A Landau-level droplet of eight spin-polarized fermions at L = 61 with V₁, V₃ and V₅ repulsion: bounds from smaller clusters

Eight spin-polarized fermions in the plane are restricted to one Landau level, with orbitals of angular momentum 0, 1, 2, … and total angular momentum L = 61, which leaves 3,828 states. A pair of relative angular momentum m (odd) has the energy V_m = 1 at m = 1, 0.5 at m = 3, 0.25 at m = 5 and 0 beyond. Bound the least interaction energy E.

Bounds are rounded outwards (lower ones down, upper ones up), the certificate's constant down, and the first term of each S(x) up. Gaps come from the printed numbers.

The energy is Σ V_m n_m, where n_m ≥ 0 is the mean number of pairs with that m, so conditions on the n_m bound it from below. The m of the 28 pairs sum to 8/2 times the part of L that isn't in the centre of mass, so Σ m n_m ≤ 8·61/2 = 244, a mean m ≤ 61/7. That allows n₇ = 28, so it gives only E ≥ 0.

The guiding-centre structure factor at wave number √x is a mean square. Averaged over directions, that says S(x) = 4 exp(x/2) + Σ n_m L_m(x) ≥ 0, with Laguerre's L_m. With the first term rounded up, that optimum has S(0.5) ≈ 5.14 + 28·(−0.518) ≈ −9.4. Imposing it at 19 points up to x = 5 gives 4.60, at n₁ ≈ 2.90, n₃ ≈ 3.40, n₇ ≈ 15.24, n₁₉ ≈ 5.73 and n₂₁ ≈ 0.734 (rounded afterwards). The rounded certificate is V_m ≥ 0.6351 − 0.0382 m + 0.44 L_m(0.4) + 0.306 L_m(0.5) + 0.00475 L_m(4) for m = 1, 3, …, 61, so E ≥ 28·0.6351 − 0.0382·244 − 0.44·4.89 − 0.306·5.14 − 0.00475·29.56 ≥ 4.59. The unrounded certificate, which isn't printed, proves the stronger 4.60.

Clusters give another bound. Let e_k(M) be the least energy of k particles with angular momentum M. Any k of the eight have the same energy per pair as the whole, and a mean internal M ≤ 61(k − 1)/7, so the lower convex hull of e_k over all M ≤ 61 bounds that energy. Only M near the mean are listed, but the hull also takes in the others, bounded by diagonalization or by the hull for k − 1.
k = 3, mean M ≤ 122/7: for M = 13 to 22, e₃ ≥ 0.4657, 0.4657, 0.1751, 0.1751, 0.1751, 0.0368, 0.0368, 0.0368, 0, 0. The hull rests on M = 15 and 18, so E ≥ (28/3)·[(4/21)·0.1751 + (17/21)·0.0368] ≥ 0.58.
k = 4, mean M ≤ 183/7: for M = 22 to 31, e₄ ≥ 0.8864, 0.8864, 0.8183, 0.8183, 0.5164, 0.5164, 0.5011, 0.5011, 0.258, 0.258. The hull rests on M = 26 and 30, so E ≥ (28/6)·[(27/28)·0.5164 + (1/28)·0.258] ≥ 2.36.

From above, the best single configuration, in the orbitals 4, 5, 6, 7, 8, 9, 10, 12, has n₁, n₃, …, n₁₅ ≈ 4.78, 3.18, 2.80, 2.76, 3.10, 3.22, 3.01, 2.39 and, from all its unrounded n_m, E ≤ 7.07. Diagonalization gives 2.54, 5.33, 3.80, 3.84, 2.97, 2.18, 1.63, 1.41 and E ≤ 6.16.
bound | largest matrix | E ≥ | gap/6.16 | time
pairs | 1 | 0.00 | 100% | –
pairs and S(x) | 1 | 4.60 | 25% | 0.1 s
k = 3 | 40 | 0.58 | 91% | 10 ms
k = 4 | 270 | 2.36 | 62% | 70 ms

For L = 58 to 63, the best of these methods, rerun at each L, put E in [5.11, 6.54], [4.94, 6.42], [4.76, 6.22], [4.60, 6.16], [4.44, 6.01], [4.29, 5.81].